Ising model on the Kekulé-distorted honeycomb lattice, with J₁, J₂, J₃, Y and h

The infinite Kekulé-distorted honeycomb lattice has sites (0,−2), (2,−2), (−2,0), (2,0), (−2,2), (0,2), repeated with periods (7,0) and (0,7), with metric R² = x² + xy + y². Each site has a spin σ = ±1, and H = Σ J σᵢσⱼ + Σ Y σᵢσⱼσₖσₗ − Σ h σᵢ, counting each pair once, with couplings labelled by symmetry class. Y acts on every image of the 4-site cluster (−2,0), (2,0), (−2,2), (0,2) (1 per site).

class | R² | example | pairs per site
1 | 4 | (2,0) to (0,2) | 1
2 | 9 | (2,0) to (5,0) | 1/2
3 | 12 | (−2,0) to (0,2) | 1

Bound the ground-state energy per site, E₀, for (J₁, J₂, J₃, Y, h) = (6, 2, 4, 1, 1), (4, 1, 1, 1, 4) and (6, −1, 1, 2, 15).

With spatial averages M = ⟨σ⟩, C = ⟨σᵢσⱼ⟩ and U = ⟨σᵢσⱼσₖσₗ⟩, the energy per site is E = J₁C₁ + (1/2)J₂C₂ + J₃C₃ + YU − hM. An inequality that holds in every state of a small cluster can be averaged over all the cluster's symmetry images. That makes it a linear constraint on these moments in any configuration, periodic or not. Below, a, b, c, … are the values on a cluster's sites, in order, and brackets give the classes of their pairs. Each step adds a constraint that the last optimum violates, and minimizes E again. The steps were picked from a wider search, with the final certificate known.

For (6, 2, 4, 1, 1), E = −M + 6C₁ + C₂ + 4C₃ + U. Term by term, E ≥ −13 at the moments (M, C₁, C₂, C₃, U) = (1, −1, −1, −1, −1).
On the pair a (2,0), b (5,0) [in class 2], L₁ = ⟨(1−a)(1−b)⟩ = 1 − 2M + C₂ ≥ 0. It was −2 at the last optimum; now linear programming gives E ≥ −12 at (0, −1, −1, −1, −1).
On the triangle a (2,0), b (−2,2), c (0,2) [ac, bc in class 1; ab in 3], ⟨(a+b+c)²⟩ = 3 + 4C₁ + 2C₃ ≥ 1, as the sum is odd, so L₂ = 1 + 2C₁ + C₃ ≥ 0. It was −2; now E ≥ −6 at (0, 0, −1, −1, −1).
On (2,−2), (−2,0), (0,2) [all pairs in class 3], (a+b+c)² ≥ 1 gives L₃ = 1 + 3C₃ ≥ 0. It was −2; now E ≥ −16/3 at (0, −1/3, −1, −1/3, −1).
On a (−2,0), b (2,0), c (−2,2), d (0,2), add these lines, whose means follow the arrows:
  ac + bd → 2C₁
  abcd → U
Over 2⁴ states the least sum is −1, so L₄ = 1 + 2C₁ + U ≥ 0. It was −2/3; now E ≥ −14/3 at (0, −1/3, −1, −1/3, −1/3).
The certificate is E + 14/3 = (1/2)L₁ + 2L₂ + (2/3)L₃ + L₄ + (1/2)(1 + C₂), in which no term is negative. From above, a search of periodic cells suggests σ = −1 only at (−2,−5), (7,−5), (0,−2), (2,−2), (−5,0), (5,0), (−2,2), (0,2), (2,5), (7,5), (−2,7), (2,7), with periods (14,0), (0,14) (24-site cell). Per cell 16 of 24, 12 of 12 and 16 of 24 pairs are antiparallel, which matches the optimum, so E₀ = −14/3.
Relative to the ordering energy (a uniformly random configuration’s energy minus this one’s), 14/3, the gap went 179%, 157%, 29%, 14%, 0, and dropping one constraint reopens it to 21% (L₁), 57% (L₂), 29% (L₃) or 14% (L₄). For general couplings the multipliers are h/2 on L₁, (J₁ − 2Y)/2 on L₂, (2J₃ + 2Y − J₁)/6 on L₃, Y on L₄ and (J₂ − h)/2 on (1 + C₂). Varying h alone, the proof holds for 0 ≤ h ≤ 2. Above 2 the structure is beaten by σ = −1 only where 2x − y ≡ 1, 2, 12, 13 mod 14 (12-site cell), with moments (1/3, −1/3, −1/3, −1/3, −1/3).

For (4, 1, 1, 1, 4), E = −4M + 4C₁ + (1/2)C₂ + C₃ + U. With L₁ to L₄, E ≥ −11/2 at (1, −1, 1, 1, 1).
On (2,0), (0,2) [in class 1], L₅ = ⟨(1−a)(1−b)⟩ = 1 − 2M + C₁ ≥ 0. It was −2; now E ≥ −7/2 at (1/3, −1/3, −1/3, −1/3, −1/3).
The certificate is E + 7/2 = (1/2)L₁ + (1/4)L₂ + (1/4)L₃ + L₄ + (3/2)L₅. Take σ = −1 only where 2x − y ≡ 1, 2, 12, 13 mod 14 (12-site cell). Per cell 8 of 12, 4 of 6 and 8 of 12 pairs are antiparallel, which matches the optimum, so E₀ = −7/2.
Relative to the ordering energy, 7/2, the gap went 57%, 0, and dropping one constraint reopens it to 9.5% (L₁), 9.5% (L₂), 14% (L₃), 29% (L₄) or 57% (L₅). The simpler choice of σ = −1 only where y ≡ 0 mod 7 (6-site cell) has moments (1/3, −1/3, 1, −1/3, −1/3), so the certificate's nonzero term is L₁ = 4/3, and it lies (1/2)·(4/3) = 2/3 above the lower bound.

For (6, −1, 1, 2, 15), E = −15M + 6C₁ − (1/2)C₂ + C₃ + 2U. With L₁ to L₅, E ≥ −71/6 at (1, 1, 1, −1/3, −1).
On (−2,0), (0,2) [in class 3], L₆ = ⟨(1−a)(1−b)⟩ = 1 − 2M + C₃ ≥ 0. It was −4/3; now E ≥ −21/2 at (1, 1, 1, 1, −1).
On the sites of L₄, add:
  −(ac + bd) → −2C₁
  abcd → U
Over 2⁴ states the least sum is −1, so L₇ = 1 − 2C₁ + U ≥ 0. It was −2; now E ≥ −10 at (1/2, 0, 1, 0, −1).
On a (0,−2), b (−2,0), c (2,0), d (−2,2), e (0,2), add:
  ac → C₃
  abde + bcde → 2U
Over 2⁵ states the least sum is −1, so L₈ = 1 + C₃ + 2U ≥ 0. It was −1; now E ≥ −93/10 at (3/5, 1/5, 1, 1/5, −3/5).
On the regular hexagon a (0,−2), b (2,−2), c (−2,0), d (2,0), e (−2,2), f (0,2), add:
  abcd + abce + abdf + acef + bdef + cdef → 6U
Over 2⁶ states the least sum is −2, so L₉ = 1 + 3U ≥ 0. It was −4/5; now E ≥ −53/6 at (2/3, 1/3, 1, 1/3, −1/3).
The certificate is E + 53/6 = (13/2)L₅ + L₆ + (1/4)L₇ + (7/12)L₉ + (1/2)(1 − C₂). Take σ = −1 only where 2x − y ≡ 1, 6 mod 14 (12-site cell). Per cell 4 of 12, 0 of 6 and 4 of 12 pairs are antiparallel, which matches the optimum, so E₀ = −53/6.
Relative to the ordering energy, 53/6, the gap went 34%, 19%, 13%, 5.3%, 0, and dropping one constraint reopens it to 109% (L₅), 7.5% (L₆), 3.8% (L₇) or 5.3% (L₉). As M = 2/3 − (1/2)L₅ − (1/4)L₇ + (1/12)L₉, any configuration within ε of E₀ has 2/3 − ε ≤ M ≤ 2/3 + (1/7)ε.

The searches whose results were kept took 0.6 s.